Which occupied and virtual blocks of T1 and T2 matter: 8 electrons in 7 orbitals of the molecule NC(O)=BO

The molecule CH₄BNO₂ (SMILES NC(O)=BO, with its heavy atoms numbered from the left). Bond lengths in Å: C–B 1.42. We keep 8 electrons in 7 localized RHF/6-31G orbitals, and freeze the other 30. Filled in the mean field: 1 = σ(C–B), 2 = p(O5), 3 = p(O3), 4 = π(C–B). Empty: 5 = p(B), 6 = π*(C–B), 7 = σ*(C–B).

H = Σ h_pq E_pq + ½ Σ (pq|rs)(E_pq E_rs − δ_qr E_ps), where E_pq = a_p†a_q + b_p†b_q, and a and b annihilate up and down electrons. Our bounds are for this finite model, defined by these rounded integrals, with h_pq = h_qp, (pq|rs) = (qp|rs) = (rs|pq) and all others zero. Repulsion integrals under 6 were replaced by their mean field. All energies are in millihartree.
h11 = −3479, h22 = −2594, h33 = −2647, h44 = −2745, h55 = −2424, h66 = −2455, h77 = −2259, h12 = 4, h13 = −2, h14 = 7, h15 = −21, h16 = −38, h17 = −121, h23 = 1, h24 = −2, h25 = −70, h27 = 6, h34 = −82, h36 = −35, h46 = −122, h47 = 11, h56 = 4, h57 = 18, h67 = −12
(11|11) = 688, (11|22) = 265, (11|33) = 277, (11|44) = 490, (11|55) = 426, (11|66) = 465, (11|77) = 621, (22|22) = 693, (22|33) = 148, (22|44) = 248, (22|55) = 407, (22|66) = 291, (22|77) = 283, (33|33) = 753, (33|44) = 273, (33|55) = 205, (33|66) = 277, (33|77) = 277, (44|44) = 445, (44|55) = 353, (44|66) = 429, (44|77) = 470, (55|55) = 484, (55|66) = 376, (55|77) = 424, (66|66) = 440, (66|77) = 467, (77|77) = 606
(14|14) = 70, (15|15) = 35, (16|16) = 26, (17|17) = 124, (25|25) = 76, (36|36) = 20, (45|45) = 12, (46|46) = 123, (47|47) = 27, (56|56) = 14, (57|57) = 32, (67|67) = 38
(11|13) = 7, (11|14) = −7, (11|16) = 16, (11|17) = 51, (11|25) = 53, (11|36) = 26, (11|46) = 40, (11|47) = −13, (11|67) = 9, (22|17) = −36, (22|25) = −132, (22|27) = −6, (22|34) = −11, (22|36) = 20, (22|46) = −61, (22|47) = 8, (22|57) = 8, (22|67) = −26, (33|15) = 10, (33|17) = 36, (33|25) = 18, (33|34) = 13, (33|36) = −85, (33|46) = 60, (33|57) = −10, (33|67) = 13, (44|17) = 36, (44|25) = 36, (44|36) = 23, (44|46) = 45, (44|47) = −12, (44|67) = 10, (55|14) = 10, (55|17) = −63, (55|25) = 24, (55|34) = −12, (55|36) = 26, (55|46) = −67, (55|67) = −9, (66|17) = 23, (66|25) = 28, (66|36) = 23, (66|46) = 23, (66|47) = −6, (66|67) = 9, (77|16) = 14, (77|17) = 51, (77|25) = 46, (77|36) = 26, (77|46) = 38, (77|47) = −8, (77|67) = 10
(12|15) = 9, (12|57) = −9, (14|17) = −12, (14|46) = −21, (14|67) = 43, (15|27) = −7, (15|45) = 7, (15|57) = −31, (16|47) = 24, (17|25) = −11, (17|34) = 13, (17|46) = 91, (17|67) = 13, (27|57) = 7, (34|46) = 19, (36|46) = −7, (45|56) = −12, (46|67) = 9

We want the energy E of the lowest singlet to within 1, using only some blocks of the three-index conditions. A block takes each factor from one class of the mean field's orbitals: occupied (o), {1,2,3,4}; virtual (v), {5,6,7}. The variational 2-RDM (two-electron reduced density matrix) lower bound, or bootstrap, is a semidefinite program. Its unknowns are the one- and two-body moments (expectation values), and it minimizes ⟨H⟩ under conditions that the true state meets. The moments that it finds, the minimizer, need not be those of any state. They can be taken real, and averaged over spin rotations. We start with the sum rules ⟨N⟩ = 8, ⟨E_pq N⟩ = 8⟨E_pq⟩ and ⟨S²⟩ = 0, and with ⟨O†O⟩ ≥ 0 for every O that removes two electrons (the P condition), adds two (Q) or moves one (G). At each step we try further conditions, shortlist them, and from that list keep the cheapest that meets the target, or else the cheapest that gains at least two thirds as much as the best. A new block can be a matrix of its own, or share one with other blocks, which adds the entries between them. If it joins the last matrix that we kept, we count only the rise in cost.

For orbital 1, say, α1 = a1†a1, β1 = b1†b1, α1′ = 1 − α1, n1 = E11, m1 = 2 − n1, S1 is its spin, and z1 and d1 project on zero and double occupation. A configuration lists the number of electrons in each orbital. The upper bound comes from a truncated configuration-interaction (CI) trial state, here CISDT (up to three electrons moved from 2222000), at −13731.87. Its main configurations, with their weights rounded down, are 2222000 96.1%, 2220020 2.3%, 1221011 0.62%, 2022200 0.32%, 0222002 0.20%, 2211020 0.10%. We build several such states with the help of full CI, which is affordable here, and pick one with a small error. Full CI also guides the search, by showing how much is left to gain. Numbers are computed in floating point unless they are called proved. Proved bounds are rounded outwards. Unproved energies and gains can be off by 1 in their last digit, as we round them so that they add up. Working uses the printed numbers, an expectation value given without working uses the unrounded moments, and a 0 may be a small number rounded.

Step 1. P, Q and G give −13735.83, which leaves a gap of 3.96. We show a few of the moments, rounded, in units of 10⁻⁴. We mostly pick ones that differ a lot from the trial state's, or that a test below depends on.
moment | meaning | trial state | minimizer
m1m2 | holes in σ(C–B) times holes in p(O5) | 2 | 108
m1n5 | holes in σ(C–B) times electrons in p(B) | 20 | 123
m2n5 | holes in p(O5) times electrons in p(B) | 134 | 219
m2n6 | holes in p(O5) times electrons in π*(C–B) | 0 | 200
n5n6 | electrons in p(B) times electrons in π*(C–B) | 1 | 192
E52² | a pair from p(O5) to p(B) | −1118 | −1337
E61E74 | electrons from σ(C–B) to π*(C–B) and from π(C–B) to σ*(C–B) | 75 | −59
Against the trial state, the minimizer changes the terms of H that move no electrons by +6.7. Among the others, it saves most on moving two electrons from σ(C–B) and π(C–B) to π*(C–B) and σ*(C–B) (−2.9), then a pair from p(O5) to p(B) (−1.7), then a pair from π(C–B) to π*(C–B) (−1.5).
With K = n5 + n6 + n7 electrons excited, ⟨K(K − 1)⟩/⟨K⟩ would be 1 for double excitations alone. It is 0.99 in the trial state and 1.74 in the minimizer, whose excitations come in larger bunches.

To find the numbered tests, we scan thousands of simple three-index inequalities at the minimizer, and pick a few that it breaks, favouring short ones with a large estimated gain.

Erdahl's T2 condition is ⟨O†O + OO†⟩ ≥ 0 for any sum O of products of a creator followed by two annihilators. The three-body terms cancel.
(1) This tests the amplitude for moving a pair from σ(C–B) to p(O5) with the T2 operators u = E16a2, v = E21a6 and w = E26a1, writing (u,v) for ⟨u†v + vu†⟩.
(u,u) = ⟨m2 − ½ m1m2 + ½ m1n6 − ½ m2n6 − 2 S1·S6⟩ = 114 − ½(108) + ½(113) − ½(200) − 2(23) = −29.5, which is already impossible
(v,v) = ⟨m1 − ½ m1m2 − ½ m1n6 + ½ m2n6 − 2 S1·S2⟩ = 135 − ½(108) − ½(113) + ½(200) − 2(1) = 122.5
(w,w) = ⟨m1 − ½ m1m2 − ½ m1n6 + ½ m2n6 − 2 S2·S6⟩ = 135 − ½(108) − ½(113) + ½(200) − 2(−5) = 134.5
(u,v) = ⟨−½ E21²⟩ = −½(36) = −18
(u,w) = ⟨−½ E21²⟩ = −½(36) = −18
(v,w) = ⟨−½ m1 + ¼ m1m2 + ¼ m1n6 − ¼ m2n6 + S1·S2 − S1·S6 + S2·S6⟩ = −½(135) + ¼(108) + ¼(113) − ¼(200) + 1 − 23 + (−5) ≈ −89
For O = 3u + v + w, (O,O) = 9(−29.5) + 122.5 + 134.5 + 6(−18) + 6(−18) + 2(−89) = −402.5, which is impossible. The trial state gives 592.

T1 is like T2, but for products of three annihilators.
(2) This tests the amplitude for moving a pair from σ(C–B) to σ*(C–B) with the T1 operators u = a2b2a5, v = a1b1a5 and w = a5a7b7.
(u,u) = ⟨α2β2α5 + α2′β2′α5′⟩ = ⟨½ n5 + z2 − ½ m2n5⟩ = ½(128) + 46 − ½(219) = 0.5
(v,v) = ⟨α1β1α5 + α1′β1′α5′⟩ = ⟨½ n5 + z1 − ½ m1n5⟩ = ½(128) + 40 − ½(123) = 42.5
(w,w) = ⟨α5α7β7 + α5′α7′β7′⟩ = ⟨1 − ½ n5 − n7 + d7 + ½ n5n7⟩ = 10000 − ½(128) − 132 + 33 + ½(93) = 9883.5
(u,v) = ⟨a2†b2†b1a1⟩ = ⟨½ E21²⟩ = ½(36) = 18
(u,w) = ⟨a7†b7†b2a2⟩ = ⟨½ E72²⟩ = ½(205) = 102.5
(v,w) = ⟨a7†b7†b1a1⟩ = ⟨½ E71²⟩ = ½(−1013) = −506.5
For O = 20u − 14v − w, (O,O) = 400(0.5) + 196(42.5) + 9883.5 − 560(18) − 40(102.5) + 28(−506.5) = −9948.5, which is impossible. The trial state gives 4727.

A condition's cost is its number of Lagrange multipliers: one for an equation or inequality, and r(r + 1)/2 for each spin block with r rows, which makes 3724 for P, Q and G. Its least eigenvalue is that of its matrix at the current minimizer, in the moments' units, with a row for each distinct product of operators. Its gain is the rise in the bound when we add it and solve again.
condition | cost | least eigenvalue | gain
T1 on ooo | 220 | 9621 | 0.00
T1 on oov | 1347 | −20 | 0.60
T1 on ovv | 744 | −21 | 0.73
T1 on vvv | 37 | 9634 | 0.00
T2 on o†oo | 2380 | −13 | 0.04
T2 on o†ov | 5832 | −28 | 0.77
T2 on o†vv | 744 | 9622 | 0.00
T2 on v†oo | 1347 | 9610 | 0.00
T2 on v†ov | 3294 | −23 | 0.53
T2 on v†vv | 423 | 0.45 | 0.00
We keep T1 on ovv, and the gap falls to 3.23.

Step 2. The unit is now 10⁻⁵.
moment | meaning | trial state | minimizer
d7 | σ*(C–B) doubly occupied | 226 | 305
m1n7 | holes in σ(C–B) times electrons in σ*(C–B) | 1477 | 1906
m4n5 | holes in π(C–B) times electrons in p(B) | 77 | 2088
n5n6 | electrons in p(B) times electrons in π*(C–B) | 7 | 1900
E61E74 | electrons from σ(C–B) to π*(C–B) and from π(C–B) to σ*(C–B) | 755 | −401
⟨K(K − 1)⟩/⟨K⟩ is 1.63, against 0.99 in the trial state.

(3) This tests the spins and occupations of σ(C–B), π(C–B) and σ*(C–B) with the T1 operators u = a1a4b7 and v = a1b4a7.
(u,u) = ⟨α1α4β7 + α1′α4′β7′⟩ = ⟨½ n7 + ¼ m1m4 − ¼ m1n7 − ¼ m4n7 + ⅓ S1·S4 − ⅓ S1·S7 − ⅓ S4·S7⟩ = ½(1221) + ¼(1069) − ¼(1906) − ¼(1071) + ⅓(−351) − ⅓(−328) − ⅓(224) ≈ 51
(v,v) = ⟨α1β4α7 + α1′β4′α7′⟩ = ⟨½ n7 + ¼ m1m4 − ¼ m1n7 − ¼ m4n7 − ⅓ S1·S4 + ⅓ S1·S7 − ⅓ S4·S7⟩ = ½(1221) + ¼(1069) − ¼(1906) − ¼(1071) − ⅓(−351) + ⅓(−328) − ⅓(224) = 66.5
(u,v) = ⟨−a4†b7†b4a7⟩ = ⟨⅔ S4·S7⟩ = ⅔(224) ≈ 149
For O = u − v, (O,O) = 51 + 66.5 − 2(149) = −180.5, which is impossible. The trial state gives 23.2.

(4) This tests the spins and occupations of σ(C–B), π*(C–B) and σ*(C–B) with the T2 operators u = b7†a6a7 and v = b1†a1a6.
(u,u) = ⟨α6α7β7′ + α6′α7′β7⟩ = ⟨½ n7 − d7 + ⅔ S6·S7⟩ = ½(1221) − 305 + ⅔(−370) ≈ 59
(v,v) = ⟨α1β1′α6 + α1′β1α6′⟩ = ⟨½ m1 − z1 + ⅔ S1·S6⟩ = ½(1379) − 386 + ⅔(175) ≈ 420
(u,v) = ⟨a1†b7†b1a7⟩ = ⟨−⅔ S1·S7⟩ = −⅔(−328) ≈ 219
For O = 2u − v, (O,O) = 4(59) + 420 − 4(219) = −220, which is impossible. The trial state gives 45.

From here on we list a block on its own only if its least eigenvalue is negative, and among the six lowest for single blocks. We try only a few shared matrices: up to five that add a block to the last matrix that we kept and, from step 3, up to two that pair new blocks of the other type, T1 or T2. Where there are more to choose from, we compare their least eigenvalues, and favour low ones. We solve with 12 conditions, and list 7.
condition | cost | least eigenvalue | gain
T1 on oov | 1347 | −98 | 0.29
T2 on o†oo | 2380 | −35 | 0.02
T2 on o†ov | 5832 | −98 | 0.24
T2 on v†ov | 3294 | −110 | 0.30
T1 on ovv and ooo in one matrix | 988 | −332 | 0.53
T1 on ovv and oov in one matrix | 3291 | −127 | 0.70
T1 on ovv and vvv in one matrix | 337 | −67 | 0.19
We keep T1 on ovv and ooo in one matrix, and the gap falls to 2.70.

Step 3. The unit is now 10⁻⁴.
moment | meaning | trial state | minimizer
d6 | π*(C–B) doubly occupied | 253 | 281
m2m4 | holes in p(O5) times holes in π(C–B) | 0 | 104
m4n5 | holes in π(C–B) times electrons in p(B) | 8 | 145
m4n7 | holes in π(C–B) times electrons in σ*(C–B) | 71 | 103
E61E74 | electrons from σ(C–B) to π*(C–B) and from π(C–B) to σ*(C–B) | 75 | −14
⟨K(K − 1)⟩/⟨K⟩ is 1.41, against 0.99 in the trial state.

(5) This tests the spins and occupations of σ(C–B), π(C–B) and σ*(C–B) with the T1 operators u = a1a4b7, v = a1b4a7 and w = a4a6b7.
(u,u) = ⟨α1α4β7 + α1′α4′β7′⟩ = ⟨½ n7 + ¼ m1m4 − ¼ m1n7 − ¼ m4n7 + ⅓ S1·S4 − ⅓ S1·S7 − ⅓ S4·S7⟩ = 7
(v,v) = ⟨α1β4α7 + α1′β4′α7′⟩ = ⟨½ n7 + ¼ m1m4 − ¼ m1n7 − ¼ m4n7 − ⅓ S1·S4 + ⅓ S1·S7 − ⅓ S4·S7⟩ = 6
(w,w) = ⟨α4α6β7 + α4′α6′β7′⟩ = ⟨½ m4 − ¼ m4n6 − ¼ m4n7 + ¼ n6n7 + ⅓ S4·S6 − ⅓ S4·S7 − ⅓ S6·S7⟩ = 19
(u,v) = ⟨−a4†b7†b4a7⟩ = ⟨⅔ S4·S7⟩ = 15
(u,w) = ⟨a6†a1α4′ − a6†a1β7⟩ = ⟨⅙ E61m4 − ⅓ E61n7 + ⅙ E64E41 − ⅙ E71E67⟩ = 5
(v,w) = 0
For O = 3u − 3v − w, (O,O) = 9(7) + 9(6) + 19 − 18(15) − 6(5) + 6(0) = −164, which is impossible. The trial state gives 18.

(6) This tests the spins and occupations of σ(C–B), π*(C–B) and σ*(C–B) with the T2 operators u = b7†a1a7, v = b6†a1a6 and w = b2†a2a7.
(u,u) = ⟨α1α7β7′ + α1′α7′β7⟩ = ⟨½ n7 − d7 + ⅔ S1·S7⟩ = ½(120) − 29 + ⅔(−36) = 7
(v,v) = ⟨α1α6β6′ + α1′α6′β6⟩ = ⟨½ n6 − d6 + ⅔ S1·S6⟩ = ½(634) − 281 + ⅔(19) ≈ 49
(w,w) = ⟨α2β2′α7 + α2′β2α7′⟩ = ⟨½ m2 − z2 + ⅔ S2·S7⟩ = ½(92) − 40 + ⅔(5) ≈ 9.3
(u,v) = ⟨−a6†b7†b6a7⟩ = ⟨⅔ S6·S7⟩ = ⅔(−38) ≈ −25.3
(u,w) = ⟨−a2†b7†b2a1⟩ = ⟨⅙ E71m2 − ⅓ E72E21⟩ = ⅙(10) − ⅓(−3) ≈ 2.7
(v,w) = 0
For O = 4u + 2v − w, (O,O) = 16(7) + 4(49) + 9.3 + 16(−25.3) − 8(2.7) − 4(0) ≈ −109, which is impossible. The trial state gives 13.9.

We solve with 12 conditions, and list 8.
condition | cost | least eigenvalue | gain
T1 on oov | 1347 | −9.2 | 0.27
T2 on o†oo | 2380 | −2.4 | 0.01
T2 on o†ov | 5832 | −10 | 0.15
T2 on v†ov | 3294 | −10 | 0.41
T1 on ovv, ooo and oov in one matrix | 4323 | −12 | 0.66
T1 on ovv, ooo and vvv in one matrix | 501 | −4.0 | 0.13
T2 on o†ov and v†vv in one matrix | 9279 | −15 | 0.57
T2 on o†ov and v†ov in one matrix | 17766 | −13 | 0.79
The last addition has raised the gain of T2 on v†ov from 0.30 to 0.41. We keep T1 on ovv, ooo and oov in one matrix, and the gap falls to 2.04.

Step 4. The unit is now 10⁻⁵.
moment | meaning | trial state | minimizer
d6 | π*(C–B) doubly occupied | 2527 | 2752
m4n5 | holes in π(C–B) times electrons in p(B) | 77 | 1126
n5n6 | electrons in p(B) times electrons in π*(C–B) | 7 | 883
S6·S7 | spin correlation of π*(C–B) and σ*(C–B) | −287 | −355
E71E64 | electrons from σ(C–B) to σ*(C–B) and from π(C–B) to π*(C–B) | −13814 | −14605
Against the trial state, the minimizer changes the terms of H that move no electrons by +4.47. Among the others, it saves most on moving two electrons from σ(C–B) and π(C–B) to π*(C–B) and σ*(C–B) (−1.71), then a pair from π(C–B) to π*(C–B) (−1.57), then a pair from p(O5) to p(B) (−0.88).
⟨K(K − 1)⟩/⟨K⟩ is 1.29, against 0.99 in the trial state.

(7) This tests the spins and occupations of σ(C–B), π*(C–B) and σ*(C–B) with the T2 operators u = b7†a1a7, v = b6†a1a6 and w = b7†a6a7.
(u,u) = ⟨α1α7β7′ + α1′α7′β7⟩ = ⟨½ n7 − d7 + ⅔ S1·S7⟩ = ½(1180) − 253 + ⅔(−363) = 95
(v,v) = ⟨α1α6β6′ + α1′α6′β6⟩ = ⟨½ n6 − d6 + ⅔ S1·S6⟩ = ½(6216) − 2752 + ⅔(176) ≈ 473
(w,w) = ⟨α6α7β7′ + α6′α7′β7⟩ = ⟨½ n7 − d7 + ⅔ S6·S7⟩ = ½(1180) − 253 + ⅔(−355) ≈ 100
(u,v) = ⟨−a6†b7†b6a7⟩ = ⟨⅔ S6·S7⟩ = ⅔(−355) ≈ −237
(u,w) = ⟨a6†a1α7 − a6†a1β7⟩ = ⟨−⅙ E61n7 − ⅓ E71E67⟩ = −⅙(8) − ⅓(−84) ≈ 26.7
(v,w) = ⟨a7†b6†b7a1⟩ = ⟨⅙ E61n7 + ⅓ E71E67⟩ = ⅙(8) + ⅓(−84) ≈ −26.7
For O = 6u + 3v − w, (O,O) = 36(95) + 9(473) + 100 + 36(−237) − 12(26.7) − 6(−26.7) ≈ −915, which is impossible. The trial state gives 362.

We solve with 10 conditions, and list 6.
condition | cost | least eigenvalue | gain
T2 on o†oo | 2380 | −0.34 | 0.00
T2 on o†ov | 5832 | −19 | 0.04
T2 on v†ov | 3294 | −29 | 0.15
T1 on ovv, ooo, oov and vvv in one matrix | 903 | −61 | 0.37
T2 on o†ov and v†oo in one matrix | 12651 | −80 | 0.23
T2 on o†vv and v†ov in one matrix | 7062 | −76 | 0.22
We keep T1 on ovv, ooo, oov and vvv in one matrix, and the gap falls to 1.67.

Step 5.
moment | meaning | trial state | minimizer
z1 | σ(C–B) empty | 264 | 330
m4n5 | holes in π(C–B) times electrons in p(B) | 77 | 949
n5n6 | electrons in p(B) times electrons in π*(C–B) | 7 | 795
S1·S7 | spin correlation of σ(C–B) and σ*(C–B) | −343 | −372
E71E64 | electrons from σ(C–B) to σ*(C–B) and from π(C–B) to π*(C–B) | −13814 | −14570
⟨K(K − 1)⟩/⟨K⟩ is 1.24, against 0.99 in the trial state.

(8) This tests the spins and occupations of σ(C–B), π(C–B) and σ*(C–B) with the T2 operators u = b1†a1a4, v = b7†a4a7 and w = b1†a1a7.
(u,u) = ⟨α1β1′α4 + α1′β1α4′⟩ = ⟨½ m1 − z1 + ⅔ S1·S4⟩ = ½(1307) − 330 + ⅔(−319) ≈ 111
(v,v) = ⟨α4α7β7′ + α4′α7′β7⟩ = ⟨½ n7 − d7 + ⅔ S4·S7⟩ = ½(1196) − 252 + ⅔(176) ≈ 463
(w,w) = ⟨α1β1′α7 + α1′β1α7′⟩ = ⟨½ m1 − z1 + ⅔ S1·S7⟩ = ½(1307) − 330 + ⅔(−372) = 75.5
(u,v) = ⟨a1†b7†b1a7⟩ = ⟨−⅔ S1·S7⟩ = −⅔(−372) = 248
(u,w) = ⟨−a7†a4α1′ + a7†a4β1′⟩ = ⟨⅙ E74m1 − ⅓ E71E14⟩ = ⅙(7) − ⅓(148) ≈ −48
(v,w) = ⟨−a1†b7†b1a4⟩ = ⟨⅙ E74m1 − ⅓ E71E14⟩ = ⅙(7) − ⅓(148) ≈ −48
For O = 4u − 2v + w, (O,O) = 16(111) + 4(463) + 75.5 − 16(248) + 8(−48) − 4(−48) = −456.5, which is impossible. The trial state gives 186.

We solve with 8 conditions, and list 4.
condition | cost | least eigenvalue | gain
T2 on o†ov | 5832 | −27 | 0.10
T2 on v†ov | 3294 | −9.4 | 0.04
T2 on o†ov and v†oo in one matrix | 12651 | −56 | 0.18
T2 on o†ov and v†vv in one matrix | 9279 | −37 | 0.13
The last addition has raised the gain of T2 on o†ov from 0.04 to 0.10. We keep T2 on o†ov and v†vv in one matrix, and the gap falls to 1.54.

Step 6. The unit is now 10⁻⁴.
moment | meaning | trial state | minimizer
m2n6 | holes in p(O5) times electrons in π*(C–B) | 0 | 71
m4n5 | holes in π(C–B) times electrons in p(B) | 8 | 82
n5n6 | electrons in p(B) times electrons in π*(C–B) | 1 | 77
E64² | a pair from π(C–B) to π*(C–B) | −3034 | −3133
E71E64 | electrons from σ(C–B) to σ*(C–B) and from π(C–B) to π*(C–B) | −1381 | −1454
⟨K(K − 1)⟩/⟨K⟩ is 1.22, against 0.99 in the trial state.

We solve with 8 conditions, and list 5.
condition | cost | least eigenvalue | gain
T2 on v†ov | 3294 | −0.08 | 0.00
T2 on o†ov, v†vv and o†oo in one matrix | 11620 | −1.4 | 0.06
T2 on o†ov, v†vv and o†vv in one matrix | 5856 | −2.1 | 0.09
T2 on o†ov, v†vv and v†oo in one matrix | 8277 | −14 | 0.22
T2 on o†ov, v†vv and v†ov in one matrix | 14202 | −2.2 | 0.10
We keep T2 on o†ov, v†vv and v†oo in one matrix, and the gap falls to 1.32.

Step 7.
moment | meaning | trial state | minimizer
m4 | holes in π(C–B) | 561 | 597
n6 | electrons in π*(C–B) | 571 | 607
n5n6 | electrons in p(B) times electrons in π*(C–B) | 1 | 27
E64² | a pair from π(C–B) to π*(C–B) | −3034 | −3130
E71E64 | electrons from σ(C–B) to σ*(C–B) and from π(C–B) to π*(C–B) | −1381 | −1442
Against the trial state, the minimizer changes the terms of H that move no electrons by +3.47. Among the others, it saves most on moving a pair from π(C–B) to π*(C–B) (−1.18), then two electrons from σ(C–B) and π(C–B) to π*(C–B) and σ*(C–B) (−1.12), then a pair from σ(C–B) to σ*(C–B) (−0.82).

We solve with 6 conditions, and list 3.
condition | cost | least eigenvalue | gain
T2 on o†ov, v†vv, v†oo and o†oo in one matrix | 15124 | −2.2 | 0.18
T2 on o†ov, v†vv, v†oo and o†vv in one matrix | 7800 | −1.9 | 0.10
T2 on o†ov, v†vv, v†oo and v†ov in one matrix | 18306 | −3.6 | 0.21
We keep T2 on o†ov, v†vv, v†oo and o†oo in one matrix, and the gap falls to 1.14.

We stop here, at our limit of seven steps.

T2′ extends T2 by letting each of its two squares add its own single annihilators, on any of the same orbitals, to O.
These seven additions cost 39638, and fall short of the target. Leaving out each matrix in turn would lose 0.18 and 0.53. For comparison, P, Q and G would leave 1.67 with all of T1 at a cost of 6958, or 0.87 with all of T2′ at a cost of 74781.

For the conditions that we kept, the Lagrange multipliers write H as a constant plus terms with nonnegative expectation values (a sum-of-squares certificate, too long to print). Rounding them and the trial state, checking in exact arithmetic and rounding the result outwards proves −13733.01 ≤ E ≤ −13731.86.
Evaluating the certificate in the trial state shows where the remaining gap is, rounded so as to add up: 0.04 in P, 0.11 in Q, 0.37 in G, 0.10 in T1 on ovv, ooo, oov and vvv in one matrix and 0.52 in T2 on o†ov, v†vv, v†oo and o†oo in one matrix. Full CI gives −13732.70, so 0.83 of the gap is the trial state's own error.